The ²S terms of f⁷ with contact repulsion: a test of Hund's first rule by pair counting

Seven spin-½ fermions occupy the 14 states of one l = 3 shell, without spin–orbit coupling. With n_λ the number of pairs of orbital angular momentum λ,
H = 100 n₀ + 27 n₂ + 18 n₄ + 23 n₆,
scaled and rounded from a contact repulsion. Bound E, the lowest of the two ²S terms, and compare it with the term that Hund's rules pick.

Bounds are rounded outwards (lower ones down, upper ones up), and the certificate's collected terms down. Gaps and percentages come from the printed numbers.

Hund's term ⁸S occurs once and contains the determinant with m = 3, …, −3 up. That has n₁ = 3, n₃ = 7 and n₅ = 11, so E(⁸S) = 0.

Minimizing ⟨H⟩ over mean n_λ ≥ 0, under conditions that every state obeys, bounds E from below. Of the 21 pairs, spin 1/2 makes Y = n₁ + n₃ + n₅ = S(S + 1)/2 + 3·7·5/8 = 27/2 triplets. L = 0 fixes X = 2 n₁ + 6 n₂ + 12 n₃ + 20 n₄ + 30 n₅ + 42 n₆ at 0 + 7·5·12 = 420. So E ≥ 135.0, at n₃ = 15/2, n₄ = 15/2 and n₅ = 6. The squares of the charge and spin multipoles of rank k ≤ 6 can't be negative: G_k = 7 + 2 Σ R_k n_λ ≥ 0 and G′_k = 21 + 2 (Σ_(λ odd) − 3 Σ_(λ even)) R_k n_λ ≥ 0, with the 6j symbol R_k = 7(−1)^λ{3 3 λ; 3 3 k}. With v particles unpaired (the seniority), the quasi-spin Casimir gives n₀ = (7 − v)(9 − v)/28. Only v = 7 occurs here, so n₀ = 0.

Each step imposes the violated condition that raises the bound most. Bounds come from the unrounded minima.
1. G′₄ = 21 − (198 n₀ − 11 n₁ − 99 n₂ + 11 n₃ + 97 n₄ + 17 n₅ + 9 n₆)/33 is −73/11 there. Imposing G′₄ ≥ 0 gives E ≥ 140.8, at n₁ = 201/35, n₄ = 348/55, n₅ = 543/70 and n₆ ≈ 1.17. In its place, G₂ (which was −8.0) would give 135.6.
2. G₃ = 7 − (6 n₀ + 3 n₁ − n₂ − 3 n₃ − n₄ + 3 n₅ − n₆)/3 is −4.00 there. Imposing G₃ ≥ 0 gives E ≥ 141.9, at n₁ = 162/35, n₃ = 2, n₄ = 336/55, n₅ = 481/70 and n₆ ≈ 1.39. In its place, G₆ (which was −1.2) would give 141.0.
3. G₆ = 7 + (1716 n₀ − 1287 n₁ + 715 n₂ − 286 n₃ + 78 n₄ − 13 n₅ + n₆)/858 is −0.157 there. Imposing G₆ ≥ 0 gives E ≥ 141.9, at n₁ = 414/91, n₂ = 4/91, n₃ = 2, n₄ ≈ 6.14, n₅ ≈ 6.95 and n₆ = 29/22.
Now all 12 hold. For a certificate, subtract the conditions with rounded multipliers, collect terms, and give all 21 pairs the lowest coefficient:
H ≥ H − 1.577 G′₄ − 0.2218 G₃ − 0.2041 G₆ + 21.88 (Y − 27/2) − 0.03696 (X − 420)
≥ −315.956 + 109.497 n₀ + 21.808 n₁ + 21.803 n₂ + 21.808 n₃ + 21.803 n₄ + 21.808 n₅ + 21.803 n₆
≥ −315.956 + 21·21.803 ≥ 141.9.

The best ²S vector in 119 determinants, with n_λ ≈ 0, 1.50, 1.28, 8.01, 3.08, 4.00, 3.14, gives E ≤ 162.3. Its excess of 20.4 over 141.9 comes from the certificate's terms (multiplier times value in the unrounded state), led by 1.577·10.7 for G′₄ (83%), 0.2218·12.0 for G₃ (13%) and 0.2041·3.38 for G₆ (3%). The other 1% is rounding and smaller terms. The linear program (2 ms) leaves a gap of 13% of 162.3, that vector's distance to ⁸S. For O cubic in the fermion operators, O†O + OO† ≥ 0 has no three-body part. These T1 and T2 conditions (70 ms) raise the bound to 152.9 (gap 5.8%).
So 152.9 ≤ E − E(⁸S) ≤ 162.3, with the lower bound from the run with T1 and T2, whose own certificate isn't printed. The ²S terms obey Hund's first rule, as the sum rules already show.

Lower and upper bounds on the lowest term of each of these types, measured from ⁸S:
term | how many | linear program | + T1, T2 | at most
²S | 2 | 141.9 | 152.9 | 162.3
²P | 5 | 142.0 | 152.0 | 163.4
²D | 7 | 142.2 | 150.5 | 159.4
²F | 10 | 142.5 | 150.8 | 157.6
²G | 10 | 142.8 | 151.5 | 153.9
²H | 9 | 143.3 | 152.4 | 162.0
²I | 9 | 143.8 | 153.5 | 156.0
²K | 7 | 144.7 | 154.9 | 160.1
²L | 5 | 146.5 | 156.4 | 159.1